A stack of three layers of electrons

Fermions with the Coulomb interaction fill parallel planes, each with density 1/(πr_s²) and a neutralizing background in that plane, with no tunnelling. In Hartree units, we bound the ground-state energy per particle, ε, for d = 0.6, 1 and 3.

Layer | Height z | Charge | r_s | Flavours | Principal masses
1 | 0 | −1 | 1 | 6 | 1
2 | d | −1 | 1 | 2 | 1, 4
3 | 3d | −1 | 1.5 | 2 | 1

Bounds on ε are rounded outwards (lower ones down, upper ones up). Gaps and the trial's gain come from the printed numbers.

A layer with ν flavours has kinetic energy at least t = 1/(ν m r_s²), and its Fermi sea has the exchange energy −8/(3π√ν r_s), with m the masses' geometric mean and exchange reduced by the ellipse. From above, each layer is independently a sea, a polarized sea or a crystal (a polarized determinant of Gaussians on a triangular lattice). Let x be its share of the particles.

Layer | Share x | t | Exchange | Best state | Kinetic | Potential
1 | 9/22 | 0.1667 | −0.347 | sea | 0.1667 | −0.3465
2 | 9/22 | 0.2500 | −0.583 | sea | 0.2500 | −0.5827
3 | 4/22 | 0.2222 | −0.400 | sea | 0.2222 | −0.4001
So Σxt = 0.2109 and ε ≤ −0.242.

From below (Onsager, Lieb–Narnhofer), smear each charge of layer i, and its background, over a ball of radius Rᵢ, and let zᵢⱼ be the layers' distances. By Newton's theorem that can only lower repulsion. The smeared energy is positive, once the self-energies 3x/(5R) are added. A sheet's potential is −2πn|z|, so unsmearing the backgrounds costs xᵢ⟨|zᵢⱼ + h − h′| − zᵢⱼ⟩/r_s,j² for each ordered pair of layers, h and h′ being heights in their balls. Within a layer that's 18xR/(35r_s²). For hollow shells 3/5 and 18/35 become 1/2 and 2/3.

d = 0.6 | 1 | 2 | 3
R | 0.86 | 0.85 | 1.31
R/r_s | 0.86 | 0.85 | 0.87
self-energy | 0.2854 | 0.2888 | 0.0833
own background | 0.1809 | 0.1788 | 0.0544
The overlap 1–2 (0.86 + 0.85 > 0.6) costs 0.0588 and 2–3 (0.85 + 1.31 > 1.2) costs 0.0064. The remaining overlap 1–3 costs less than 0.0001. So ε ≥ 0.2109 − 0.6575 − 0.4141 − 0.0653, which certifies −0.926.

d = 1 | 1 | 2 | 3
R | 0.97 | 0.96 | 1.59
R/r_s | 0.97 | 0.96 | 1.1
self-energy | 0.2530 | 0.2557 | 0.0686
own background | 0.2041 | 0.2020 | 0.0661
The overlap 1–2 (0.97 + 0.96 > 1) costs 0.0173 and 2–3 (0.96 + 1.59 > 2) costs 0.0003. So ε ≥ 0.2109 − 0.5773 − 0.4722 − 0.0176, which certifies −0.857.

d = 3 | 1 | 2 | 3
R | 1.08 | 1.08 | 1.62
R/r_s | 1.1 | 1.1 | 1.1
self-energy | 0.2273 | 0.2273 | 0.0673
own background | 0.2272 | 0.2272 | 0.0673
No two layers' balls overlap. So ε ≥ 0.2109 − 0.5219 − 0.5217, which certifies −0.833.

ε ≥ | d = 0.6 | d = 1 | d = 3
equal shells | −0.994 (R = 0.72) | −0.917 (R = 0.8) | −0.884 (R = 0.91)
unequal shells | −0.976 | −0.899 | −0.874
unequal balls | −0.926 | −0.857 | −0.833
best gap/0.453, the trial's gain over Σxt | 151% | 136% | 130%